7 repelling beads joined by 9 springs

Classical beads a to g move in three dimensions. Each of the springs ab, ae, bc, bd, be, bf, cd, de, fg has the energy r²/2, and each of the 21 pairs of beads adds 1/r, r being their distance. Springs can cross. Enclose the lowest energy E₀.

Bounds are rounded outwards (lower ones down, upper ones up), the best c down, and energies in other dimensions up. Gaps come from the printed bounds.

For any w > 0, 1/r ≥ m(w) − wr²/2 with m = (3/2)w^(1/3), and equality at w = 1/r³. Giving each pair a weight w leaves Σ m(w) plus a quadratic form in the positions, with the matrix Ω = L − L(w), where L is the springs' graph Laplacian and L(w) that of the weights. So Ω ⪰ 0 proves E₀ ≥ Σ m(w).

Equal weights. The degrees are 2, 5, 2, 3, 3, 2, 1, and det(λ − L) = λ(λ − 3)(λ² − 6λ + 7)(λ³ − 9λ² + 19λ − 7). Its lowest nonzero root, 0.46593, must cover the eigenvalue 7w of L(w), so w = 0.06656 (rounded down) and E₀ ≥ 12.76.

Paths. There are 9, 8, 4 pairs at graph distances D = 1, 2, 3. Try w = c/D³. By Cauchy–Schwarz a pair's r² is at most D times the sum of r² along a shortest path, so it loads each spring there by c/D², shared equally among such paths. The loads, divided by c, are
bf: 1 + 5/4 + 4/9 = 2.6944
ab bc: 1 + (5/2)/4 + 1/9 = 1.7361
fg: 1 + 1/4 + 4/9 = 1.6944
bd be: 1 + (3/2)/4 + 1/9 = 1.4861
de: 1 + 1/4 = 1.25
ae cd: 1 + (1/2)/4 = 1.125
Loads up to 1 keep Ω ⪰ 0, so c ≈ 0.3711. The unrounded c gives m ≈ 1.0780, 0.5390, 0.3593 and E₀ ≥ 15.45. Testing Ω directly allows c = 0.4954, for 17.01.

Free weights. E is convex in the Gram matrix of the beads, so its minimum in 6 dimensions is easy to find, and its unrounded distances give the best w, here rounded down.
pairs | D | r | w | m
ab bc | 1 | 1.247 | 0.515 | 1.2023
ae cd | 1 | 1.003 | 0.991 | 1.4955
bd be | 1 | 1.136 | 0.682 | 1.3203
bf | 1 | 1.523 | 0.283 | 0.9848
de | 1 | 1.049 | 0.865 | 1.4292
fg | 1 | 1.176 | 0.614 | 1.2749
ac | 2 | 2.377 | 0.0744 | 0.6309
ad ce | 2 | 1.871 | 0.152 | 0.8005
af cf | 2 | 2.218 | 0.0916 | 0.6762
bg | 2 | 2.699 | 0.0508 | 0.5555
df ef | 2 | 2.567 | 0.0591 | 0.5843
ag cg | 3 | 3.270 | 0.0285 | 0.4582
dg eg | 3 | 3.722 | 0.0193 | 0.4024
Ω has the diagonal 0.148, 2.272, 0.148, 0.232, 0.232, 0.802, 0.24, and exact elimination finds only the positive pivots 0.148, 0.677, 0.02, 0.008, 0.006, 0.004. So E₀ ≥ 18.7547. Weights of 14 digits (<0.01 s) give 18.762070, and with the best of 150 descents in 3D,
18.762070 ≤ E₀ ≤ 18.762071.

Relative to the upper bound, the gap is 32% with equal weights, 18% with paths, 9.3% with the best c and under 0.0001% with free weights. The relaxed optimum spans 3 dimensions (numerically), with Σx² = 11.4, 3.38, 0.150 along its principal axes. The best energies found in 1D (21.4383) and in 2D (18.7633) obey the same bound.